Free energy of a four-state model with exclusions on the square lattice

Each site of the infinite square lattice is in one of the states a, b, c, d. Nearest neighbours may not form the pair cd, in either order. The states have activities (1, 1, 2, 2). Bound κ = lim Z^(1/N), where Z sums these weights on a rectangle of N sites with free boundaries. The free energy per site is −kT ln κ.

Bounds are rounded outwards (lower ones down, upper ones up), and the gaps between them come from the printed numbers.

Let λₙ and μₙ be the growth factors of Z per row on an open strip and on a cylinder, with rows of n sites. Building Z column by column instead uses a matrix S that is symmetric, because the weights are mirror symmetric. Rayleigh's principle for S, with half of a strip as trial vector, gives κ^(n−m) ≥ λₙ/λₘ for odd m < n, and tr Sⁿ gives κⁿ ≤ μₙ for even n (Calkin–Wilf).

Each growth factor is the top eigenvalue of a transfer matrix T. Rows equivalent under spatial symmetry, exchanging c with d or exchanging a with b form one class, as do those joined by a slash, which continue alike. Entry (i, j) sums the weights of all rows of class j that can follow one of class i. Rows that are forbidden, or that nothing can follow, are left out.

Strip of 1, on a, c: T = [2 4; 2 2], so λ₁ = 2 + 2√2 ≈ 4.8284.
Strip of 2, on aa/ab, ac, cc: T = [4 16 8; 4 12 4; 4 8 4] has the characteristic factor x³ − 20x² − 16x + 64, so λ₂ ≈ 20.625. Closing it changes nothing, so μ₂ = λ₂.
Strip of 3, on aaa/aab/aba, aac/abc, aca/acb, acc, cac, cad, ccc: T = [8 32 16 32 16 16 16; 8 24 16 24 8 8 8; 8 32 8 16 16 16 8; 8 24 8 16 8 8 8; 8 16 16 16 8 0 8; 8 16 16 16 0 8 0; 8 16 8 16 8 0 8] maps (54, 40, 42, 33, 31, 28, 27) to (4816, 3544, 3736, 2944, 2736, 2496, 2400), so 2736/31 ≤ λ₃ ≤ 2944/33. Numerically, λ₃ ≈ 88.882.
Cylinder of 3, on aaa/aab, aac/abc, acc, ccc: T = [8 48 48 16; 8 40 32 8; 8 32 24 8; 8 24 24 8] maps (53, 40, 33, 29) to (4392, 3312, 2728, 2408), so 2728/33 ≤ μ₃ ≤ 2408/29. Numerically, μ₃ ≈ 82.786.
Strip of 4, on aaaa/aaab/aaba/aabb/abab/abba, aaac/aabc/abac/abbc, aaca/aacb/abca/abcb, aacc/abcc, acac/acbc, acad/acbd, acca/accb, accc, caac/cabc, caad/cabd, cacc, cadd, cccc: T = [16 64 64 64 64 64 32 64 32 32 64 64 32; 16 48 64 48 48 48 32 48 16 16 32 32 16; 16 64 48 48 48 48 16 32 32 32 48 48 16; 16 48 48 48 32 32 16 32 16 16 32 32 16; 16 48 48 32 48 32 16 32 16 16 32 16 16; 16 48 48 32 32 48 16 16 16 16 16 32 0; 16 64 32 32 32 32 16 32 32 32 32 32 16; 16 48 32 32 32 16 16 32 16 16 32 16 16; 16 32 64 32 32 32 32 32 16 0 32 0 16; 16 32 64 32 32 32 32 32 0 16 0 32 0; 16 32 48 32 32 16 16 32 16 0 32 0 16; 16 32 48 32 16 32 16 16 0 16 0 32 0; 16 32 32 32 32 0 16 32 16 0 32 0 16] maps (54, 40, 42, 33, 32, 30, 34, 28, 30, 29, 26, 23, 23) to (20832, 15344, 16048, 12688, 12304, 11408, 13072, 10640, 11536, 11056, 9840, 8880, 8688), so 8688/23 ≤ λ₄ ≤ 8880/23. Numerically, λ₄ ≈ 382.80.
Cylinder of 4, on aaaa/aaab/aabb/abab, aaac/aabc/abac, aacc/abcc, acac/acbc, acad/acbd, accc, cccc: T = [16 128 128 64 64 128 32; 16 112 96 48 48 80 16; 16 96 80 32 32 64 16; 16 96 64 48 32 64 16; 16 96 64 32 48 32 0; 16 80 64 32 16 64 16; 16 64 64 32 0 64 16] maps (13, 10, 8, 8, 7, 7, 6) to (4560, 3472, 2832, 2832, 2496, 2432, 2160), so 3472/10 ≤ μ₄ ≤ 2160/6. Numerically, μ₄ ≈ 350.86.

Each eigenvalue lies between a Rayleigh quotient and the largest ratio (Tv)ᵢ/vᵢ of a positive vector (Collatz–Wielandt), and what follows uses those enclosures unrounded, or the exact values. The table takes the best m, and gives the least gap so far in ln κ over the estimated entropy, Δ ≈ 1.2 per site. The time at n = 5 includes finding μ₅.
n | m | κ ≥ | κ ≤ | gap/Δ | time
2 | 1 | 4.2716 | 4.5416 | 5.1% | <0.01 s
3 | 1 | 4.2904 | – | 4.7% | <0.01 s
4 | 3 | 4.3068 | 4.3280 | 0.41% | <0.01 s
5 | 3 | 4.3069 | – | 0.41% | 0.01 s
6 | 5 | 4.3070 | 4.3106 | 0.070% | 0.05 s
7 | 5 | 4.3070 | – | 0.070% | 0.06 s
8 | 7 | 4.30701 | 4.30776 | 0.015% | 1 s
9 | 7 | 4.30701 | – | 0.015% | 2 s

Parity matters here: λ₃/λ₂ = 4.3094 exceeds κ.

Altogether 4.30701 ≤ κ ≤ 4.30776, so 1.46024 ≤ ln κ ≤ 1.46042. With all weights raised to the powers 1 ∓ 0.05, μ₈ gives κ ≤ 4.24469 and κ ≤ 4.37274. As ln κ is convex in that power, chords to κ ≥ 4.30701 bound its slope, the mean log weight per site: 0.291 ≤ ⟨ln w⟩ ≤ 0.303. So the entropy has 1.157 ≤ ln κ − ⟨ln w⟩ ≤ 1.170.